A particle in a polyiamond of 44 triangles

·· ·· ·· ·· ·· ▼A ▲B ▼C ▲D ·· ·· ··
·· ·· ·· ▲E ▼F ▲G ▼H ▲I ▼J ▲K ·· ··
▲L ▼M ▲N ▼O ▲P ▼Q ▲R ▼S ▲T ▼U ▲V ▼W
·· ▲X ▼Y ▲Z ▼a ▲b ▼c ▲d ▼e ▲f ▼g ▲h
▲i ▼j ·· ·· ▲k ▼l ▲m ▼n ▲o ▼p ▲q ▼r

These equilateral triangles of side 1 are joined along their common edges. Bound the lowest eigenvalue λ₁ of the continuum −∇² with hard walls. Is the uncorrected Crouzeix–Raviart level a lower bound?

Bounds are rounded outwards (lower ones down, upper ones up), and the tabulated levels μ are rounded down. Gaps and percentages come from the printed numbers.

The area is 11√3, so Faber–Krahn gives λ₁ ≥ 0.9535. Along the three lattice directions, chord lengths ℓ are at most (6, 5, 5) in S; (6, 5, 4) in R, T, U, b, c and e; (5, 5, 4) in I and J. Each chord costs at least π²/ℓ², |∇ψ|² is 2/3 of the three squared derivatives' sum, and no triangle, listed or not, has a smaller Σ1/ℓ² than the first, so λ₁ ≥ (2π²/3)(1/36 + 1/25 + 1/25) ≥ 0.7091.

Crouzeix–Raviart functions are linear on each triangle and match only at edge midpoints. Their lowest level μ obeys μu = 16u − 4s, where s sums u over the other edges of an edge's two triangles. By Collatz–Wielandt, the largest s/u for any positive u on the 54 inner edges bounds μ from below:

edge | u | s | s/u ≤
AB | 17 | 20 + 43 = 63 | 3.706
BC | 20 | 17 + 43 + 13 = 73 | 3.650
BH | 43 | 17 + 20 + 58 + 64 = 159 | 3.698
CD | 13 | 20 + 28 = 48 | 3.693
DJ | 28 | 13 + 56 + 34 = 103 | 3.679
EF | 18 | 27 + 39 = 66 | 3.667
EO | 27 | 18 + 31 + 51 = 100 | 3.704
FG | 39 | 18 + 58 + 69 = 145 | 3.718
GH | 58 | 43 + 39 + 69 + 64 = 215 | 3.707
GQ | 69 | 39 + 58 + 72 + 88 = 257 | 3.725
HI | 64 | 43 + 58 + 56 + 81 = 238 | 3.719
IJ | 56 | 28 + 64 + 81 + 34 = 207 | 3.697
IS | 81 | 64 + 56 + 94 + 88 = 302 | 3.729
JK | 34 | 28 + 56 + 40 = 124 | 3.648
KU | 40 | 34 + 69 + 46 = 149 | 3.725
LM | 5 | 16 | 3.200
MN | 16 | 5 + 31 + 21 = 57 | 3.563
NO | 31 | 27 + 16 + 21 + 51 = 115 | 3.710
NY | 21 | 16 + 31 + 12 + 19 = 78 | 3.715
OP | 51 | 27 + 31 + 72 + 59 = 189 | 3.706
PQ | 72 | 69 + 51 + 59 + 88 = 267 | 3.709
Pa | 59 | 51 + 72 + 37 + 60 = 220 | 3.729
QR | 88 | 69 + 72 + 94 + 92 = 327 | 3.716
RS | 94 | 81 + 88 + 92 + 88 = 349 | 3.713
Rc | 92 | 88 + 94 + 77 + 84 = 343 | 3.729
ST | 88 | 81 + 94 + 69 + 83 = 327 | 3.716
TU | 69 | 40 + 88 + 83 + 46 = 257 | 3.725
Te | 83 | 88 + 69 + 80 + 69 = 306 | 3.687
UV | 46 | 40 + 69 + 23 + 39 = 171 | 3.718
VW | 23 | 46 + 39 = 85 | 3.696
Vg | 39 | 46 + 23 + 49 + 27 = 145 | 3.718
XY | 12 | 21 + 4 + 19 = 44 | 3.667
Xj | 4 | 12 + 2 = 14 | 3.500
YZ | 19 | 21 + 12 + 37 = 70 | 3.685
Za | 37 | 59 + 19 + 60 = 138 | 3.730
ab | 60 | 59 + 37 + 77 + 50 = 223 | 3.717
bc | 77 | 92 + 60 + 50 + 84 = 286 | 3.715
bl | 50 | 60 + 77 + 21 + 28 = 186 | 3.720
cd | 84 | 92 + 77 + 80 + 62 = 311 | 3.703
de | 80 | 83 + 84 + 62 + 69 = 298 | 3.725
dn | 62 | 84 + 80 + 33 + 33 = 230 | 3.710
ef | 69 | 83 + 80 + 49 + 45 = 257 | 3.725
fg | 49 | 39 + 69 + 45 + 27 = 180 | 3.674
fp | 45 | 69 + 49 + 27 + 22 = 167 | 3.712
gh | 27 | 39 + 49 + 10 = 98 | 3.630
hr | 10 | 27 + 9 = 36 | 3.600
ij | 2 | 4 | 2.000
kl | 21 | 50 + 28 = 78 | 3.715
lm | 28 | 50 + 21 + 33 = 104 | 3.715
mn | 33 | 62 + 28 + 33 = 123 | 3.728
no | 33 | 62 + 33 + 27 = 122 | 3.697
op | 27 | 45 + 33 + 22 = 100 | 3.704
pq | 22 | 45 + 27 + 9 = 81 | 3.682
qr | 9 | 10 + 22 = 32 | 3.556

So μ ≥ 16 − 4×138/37 = 40/37, from Za. Liu's bound 1/λ₁ ≤ 1/μ + (0.1893h)² allows for what such functions miss on triangles of side h. With h = 1 it gives λ₁ ≥ 1.040. From above, take a continuous piecewise linear ψ with these values on the lattice with h = 1/2, where dots lie on the wall:

                     ·   ·   ·   ·   ·
                       ·   2   3   3   ·
                 ·   ·   ·   6   7   5   ·
               ·   3   6   9  11  10   6   ·
     ·   ·   ·   4   9  12  15  15  12   7   ·   ·   ·
   ·   0   1   4   8  13  16  18  17  13   7   2   ·
 ·   ·   ·   3   6  10  14  17  18  16  12   6   ·
       ·   1   3   5   9  14  16  16  13   9   4   ·
     ·   0   ·   ·   ·   7  11  12  11   9   5   2   ·
   ·   0   ·       ·   2   5   6   6   5   4   2   ·
 ·   ·   ·       ·   ·   ·   ·   ·   ·   ·   ·   ·

With Σψ² = 5911 and Σψψ′ = 16277 over neighbouring pairs, λ₁ ≤ 32(17733 − 16277)/(17733 + 16277) ≤ 1.370. On finer meshes, the same two methods give:

h | edges | μ | lower | upper | gap/upper | time
1/2 | 240 | 1.232 | 1.218 | 1.359 | 10% | 10 ms
1/4 | 1008 | 1.2640 | 1.2604 | 1.3111 | 3.9% | 20 ms
1/8 | 4128 | 1.27663 | 1.2757 | 1.2950 | 1.5% | 60 ms
1/16 | 16704 | 1.28168 | 1.28145 | 1.28903 | 0.59% | 0.8 s (also bounding λ₂ to λ₅)

Given λ₂ ≥ 2.77 from the last mesh, Lehmann–Goerisch with 3521 quartic functions narrows this to 1.285202 ≤ λ₁ ≤ 1.285234.

At h = 1, μ ≈ 1.152. With λ₁ ≈ 1.28522, and from h = 1 to 1/16, μ/λ₁ − 1 is −10%, −4.1%, −1.7%, −0.67% and −0.28%. So μ isn't seen to exceed λ₁ on these meshes, though only Liu's term guarantees a bound. That term accounts for 21% of the slack at h = 1/2 and 6.1% at 1/16.